Electron capture from hydrogen (n = 4) into B⁴⁺ (n = 14)

An electron in ℝ³ has H = −½Δ − 5/r_A − 1/r_B in atomic units, with A and B fixed R apart. In ξ = (r_A+r_B)/R and η = (r_B−r_A)/R, the level 16uπ of BH⁵⁺ has axial angular momentum m = 1, no node in ξ and 14 nodes in η, and 17vπ has one more in η (the names are those of the united atom). How close do their energies E come for 100 ≤ R ≤ 150?

Bounds are rounded outwards (lower ones down, upper ones up). Percentages and the tables' bounds on the gap come from the printed numbers.

A's n = 14 parabolic state with n₁ = 0, n₂ = 12 has E ≈ −0.06378 − 1/R − 252/(5R²) − 2622/R³, and B's n = 4 state with n₂ = 2 has E ≈ −1/32 − 5/R − 60/R² − 360/R³. To order 1/R these uncertified curves meet at 4/(51/1568) = 123, and with all their terms at 121. Their combinations have 12 + 2 = 14 or 15 nodes in η.

With E = −2p²/R², 2r_Ar_B(H−E) is the sum of X = −∂(ξ²−1)∂ + 1/(ξ²−1) + p²(ξ²−1) − 6Rξ on ξ > 1 and Y = −∂(1−η²)∂ + 1/(1−η²) + p²(1−η²) − 4Rη on |η| < 1. Both levels use X's lowest eigenvalue α, with Y's 15th or 16th β. Those never coincide, so 16uπ and 17vπ can't cross. As α + β grows with p and vanishes at a level, the level is above a trial energy exactly when α + β > 0 there. On Laguerre and Legendre series, X and Y are diagonal plus a sum of squares. Dropping the squares beyond a cut gives exact floors under α and β, and zeroing the coefficients beyond it gives ceilings.
At R = 120 and p = 23.8, 16uπ has α ≤ −658 and β ≤ 655, so α + β ≤ −3, and 17vπ has α ≥ −659 and β ≥ 661, so α + β ≥ 2. In Y, 566.4(1−η²) − 480.0η crests at η = −0.42 with the value 668.1, 13.3 above 16uπ's β ≈ 654.8, so the electron has to tunnel from B to A.

At 120, cuts at N Laguerre and L Legendre terms give:
N | L | 16uπ | 17vπ | apart by at least | time
3 | 24 | [−0.178, −0.074] | [−0.167, −0.069] | overlap | 20 ms
3 | 27 | [−0.129, −0.078] | [−0.108, −0.073] | overlap | 30 ms
3 | 30 | [−0.0990, −0.0785] | [−0.0987, −0.0760] | overlap | 30 ms
3 | 33 | [−0.0809, −0.0789] | [−0.0794, −0.0776] | overlap | 30 ms
4 | 36 | [−0.07939, −0.07923] | [−0.07802, −0.07792] | 0.00121 | 30 ms
4 | 39 | [−0.07927, −0.07926] | [−0.07796, −0.07794] | 0.0013 | 40 ms

From 100 to 150 the two trade places. The last column has each one's probability (uncertified) of being on B's side of the crest in Y's potential.
R | 16uπ | 17vπ | gap ≤ | on B
100 | [−0.0890, −0.0889] | [−0.0830, −0.0829] | 0.0061 | 0.64, 0.30
110 | [−0.0839, −0.0838] | [−0.0808, −0.0807] | 0.0032 | 0.67, 0.32
115 | [−0.0814, −0.0813] | [−0.0795, −0.0794] | 0.0020 | 0.56, 0.41
120 | [−0.079263, −0.079262] | [−0.077948, −0.077947] | 0.00132 | 0.26, 0.69
125 | [−0.0779, −0.0778] | [−0.0761, −0.0760] | 0.0019 | 0.04, 0.91
135 | [−0.0760, −0.0759] | [−0.0724, −0.0723] | 0.0037 | <0.01, 0.97
150 | [−0.0740, −0.0739] | [−0.0678, −0.0677] | 0.0063 | <0.01, 0.99

A table says nothing between its rows, but the product RE falls as R grows, by the virial theorem. So on a stretch [x, y] the gap is at least (y × 17vπ's floor at y − x × 16uπ's ceiling at x)/y. For instance,
on [139, 150], (139×0.0753 − 150×0.0678)/150 ≥ 0.00197;
on [132, 139], (132×0.0764 − 139×0.071)/139 ≥ 0.00155;
on [127.7, 132], (127.7×0.0772 − 132×0.0735)/132 ≥ 0.00118;
on [120.5, 121.7], (120.5×0.07908 − 121.7×0.07736)/121.7 ≥ 0.000940;
on [119.3, 120.5], (119.3×0.07951 − 120.5×0.07778)/120.5 ≥ 0.000938;
on [117.9, 119.3], (117.9×0.08007 − 119.3×0.07818)/119.3 ≥ 0.000950;
on [107.5, 112.9], (107.5×0.0851 − 112.9×0.08)/112.9 ≥ 0.00102;
on [100, 107.5], (100×0.0889 − 107.5×0.0814)/107.5 ≥ 0.00129.
13 stretches prove a gap of at least 0.000800, 27 stretches (1.4 s) prove 0.00120, and 58 stretches (3.1 s) prove 0.00129. So the least gap is in [0.00129, 0.00132], which fixes it to 2.3%; its top end is 4.2% of hydrogen's n = 4 binding energy.

The slopes of the two series differ by 4/R² + 19.2/R³ − 6787/R⁴ = 0.000256 at R = 120. With that, Landau–Zener theory (no bound) gives even odds of capture in one passage at the radial speed π(0.00132)²/(2 ln 2 × 0.000256) = 0.015.